Moment hierarchy for the spin-1 Heisenberg model on the stacked star lattice, J = (1, 1, 0.8)

Spins 1 sit on the infinite stacked star lattice (identical layers directly above each other). Its 3D cell has six sites (A1 to A6), and A6(0,−1,0) is A6 shifted by (0,−1,0) cells. Each cell's 15 bonds form three symmetry classes:
class 1, J₁ = 1: A1–A2, A1–A3, A2–A3, A4–A5, A4–A6, A5–A6 (in a layer, making triangles)
class 2, J₂ = 1: A1–A6(0,−1,0), A2–A4, A3–A5(−1,0,0) (in a layer, making dimers)
class 3, J₃ = 0.8: A1–A1(0,0,1), A2–A2(0,0,1), A3–A3(0,0,1), A4–A4(0,0,1), A5–A5(0,0,1), A6–A6(0,0,1) (between layers, making chains)
H = Σ J Sᵢ·Sⱼ counts each bond once, with ħ = 1. Bound the ground-state energy per site, e.

Bounds and proved ranges are rounded outwards (lower ends down, upper ends up), and a tiny safety margin can shift even round values. Gaps and percentages come from the printed numbers.

Let c₁, c₂, c₃ be the means of ⟨S·S⟩ over each class. Then e = c₁ + 0.5 c₂ + 0.8 c₃. Adding angular momenta shows 2c₁ + c₂ + c₃ ≥ −5 on a four-arm star (A1, A2, A3, A1(0,0,1), A6(0,−1,0)) and 2c₁ + c₂ + 2c₃ ≥ −6 on a five-arm star (A1, A2, A3, A1(0,0,1), A1(0,0,−1), A6(0,−1,0)). Multiplying by 0.2 and 0.3 and summing gives e ≥ −2.8000.

Any state bounds e from above. These repeat a unit along the given cell vectors, perhaps with commuting or disjoint gates on top, so that interval arithmetic can evaluate them on the infinite lattice.
optimized unit | repeated by | e ≤
twelve unentangled spins | (1,0,0) (0,1,0) (0,0,2) | −1.8 + 10⁻⁶
twelve spins with 30 commuting gates exp(−iθSᶻSᶻ), one a bond, in local axes | (1,0,0) (0,1,0) (0,0,2) | −2.0410
two 9-site and one 6-site cluster | (1,0,0) (0,1,2) (0,0,4) | −1.9432
two 9-site and one 6-site cluster joined by two 3-site and nine 2-site gates | (1,0,0) (0,1,2) (0,0,4) | −2.0356

The matrix ⟨P†Q⟩ over any list of operators is positive semidefinite in every state. A ground state averaged over symmetries keeps its energy, so entries can be equated under translations and 24 point operations, and many vanish or coincide by spin symmetries and time reversal. Optimizing over the remaining entries, or moments, is a semidefinite program, whose dual certificate is verified in interval arithmetic. The list is centred on A1, with 1 included, and reach is the sum of an operator's sites' distances from the centre, in bonds. For example, with A1, A2, A6(0,−1,0) as sites 0 to 2, the matrix's real part, summed over components, includes
P \ Q | S₀ | S₁ | S₂ | iS₀×S₁ | iS₀×S₂
S₀ | 2 | c₁ | c₂ | −c₁ | −c₂
S₁ | c₁ | 2 | ⟨S₁·S₂⟩ | c₁ | 0
S₂ | c₂ | ⟨S₁·S₂⟩ | 2 | 0 | c₂
iS₀×S₁ | −c₁ | c₁ | 0 | 4 − c₁ − ⟨(S₀·S₁)²⟩ | 2⟨S₁·S₂⟩ − Re⟨(S₀·S₁)(S₀·S₂)⟩
iS₀×S₂ | −c₂ | 0 | c₂ | 2⟨S₁·S₂⟩ − Re⟨(S₀·S₁)(S₀·S₂)⟩ | 4 − c₂ − ⟨(S₀·S₂)²⟩

rung | operators added (how many) | moments | e ≥ | relative gap to −2.0410 | uncertified c₁, c₂, c₃ | seconds
1 | Sᵢ to reach 1 (6) | 7 | −3.6001 | 76% | −1.00, −2.00, −2.00 | <0.1
2 | Sᵢ to reach 4 (76) | 108 | −3.6001 | 76% | −1.00, −2.00, −2.00 | <0.1
3 | Sᵢ·Sⱼ on bonds to reach 4 (27) | 167 | −3.6001 | 76% | −1.00, −2.00, −2.00 | <0.1
4 | Sᵢ×Sⱼ on bonds to reach 5 (63) | 432 | −2.2272 | 9.1% | −0.67, −1.25, −1.17 | 0.3
5 | rank-2 SᵢSⱼ on bonds to reach 4 (27) | 432 | −2.2272 | 9.1% | −0.67, −1.25, −1.17 | 0.3
6 | products of spins two steps apart to reach 3 (81) | 976 | −2.1969 | 7.6% | −0.66, −1.23, −1.15 | 1
7 | three-spin products to reach 2 (40) | 1379 | −2.1844 | 7.0% | −0.64, −1.24, −1.15 | 2
8 | Sᵢ to reach 5 (132); products of spins two steps apart to reach 4 (252); three-spin products to reach 4 (160) | 4478 | −2.1667 | 6.2% | −0.63, −1.24, −1.15 | 40
Rank 2 is the symmetric traceless part of the tensor product, and pairs two steps apart get all three products. Three-spin products live on connected triples, as Sᵢ(Sⱼ·Sₖ) and Sᵢ·(Sⱼ×Sₖ). The levels of a two-arm star require 2c₃ ≥ −3, but rungs 1, 2 and 3 have −4.00, −4.00 and −4.00. Rung 4 has −2.34. Here and below, a list inherits the bound of any list that it contains, where that is higher than its own solve gave.

Starting from rung 7's −2.1844, each group of operators is either dropped or extended by one shell, and the extensions' gains were used to choose rung 8:
operators | e ≥ if dropped | next reach (how many) | moments | e ≥ if extended
Sᵢ | −2.2818 | 5 (132) | 1889 | −2.1809
Sᵢ·Sⱼ on bonds | −2.2048 | 5 (63) | 1571 | −2.1838
Sᵢ×Sⱼ on bonds | −2.2747 | 6 (69) | 1437 | −2.1844
rank-2 SᵢSⱼ on bonds | −2.1845 | 5 (63) | 1571 | −2.1844
products of spins two steps apart | −2.2017 | 4 (252) | 2431 | −2.1799
three-spin products | −2.1969 | 3 (112) | 2057 | −2.1765
Dropping Sᵢ costs most, 0.0974 or 68% of that rung's gap. Of the extensions that were run, that of three-spin products gains most, 0.0079 or 5.5% of that rung's gap.

Rung 8 raises the −2.8000 worked out above to −2.1667, with a separate certificate that isn't printed. So −2.1667 ≤ e ≤ −2.0410, which is 0.2410 to 0.3667 below the unentangled state's −1.8. Minimizing and maximizing a mean under rung 7 and e ≤ −2.0410 bounds it too.
symmetry-averaged mean | rung 8, uncertified | best trial state | proved range
c₁ | −0.629 | −0.574 | −0.810 to −0.383
c₂ | −1.242 | −1.173 | −1.616 to −0.702
c₃ | −1.145 | −1.101 | −1.350 to −0.771
S·S on A1–A2(0,0,1) (2 steps) | 0.467 | not run | 0.272 to 0.542
S·S on A1–A6(0,−1,1) (2 steps) | 0.908 | not run | ≥ 0.519
S·S on A1–A4(0,0,1) (3 steps) | −0.441 | not run | −0.631 to −0.071
S·S on A1–A2(0,0,2) (3 steps) | −0.424 | not run | not run
S·S on A1–A4(0,0,2) (4 steps) | 0.426 | not run | not run

At other values of J₃, rung 7 and a state with commuting gates, its repeating unit and angles chosen afresh for each row, give these bounds, beside the rung's uncertified means:
J₃ | e ≥ | e ≤ | relative gap | c₁ | c₂ | c₃ | S·S on A1–A2(0,0,1)
0.2 | −1.5781 | −1.4336 | 10% | −0.71 | −1.44 | −0.76 | 0.36
0.4 | −1.7545 | −1.6216 | 8.2% | −0.68 | −1.36 | −0.97 | 0.43
0.6 | −1.9609 | −1.8255 | 7.4% | −0.66 | −1.30 | −1.08 | 0.46
1 | −2.4192 | −2.2649 | 6.8% | −0.63 | −1.20 | −1.20 | 0.48
1.2 | −2.6619 | −2.4950 | 6.7% | −0.61 | −1.15 | −1.23 | 0.48
1.6 | −3.1635 | −2.9680 | 6.6% | −0.58 | −1.08 | −1.28 | 0.47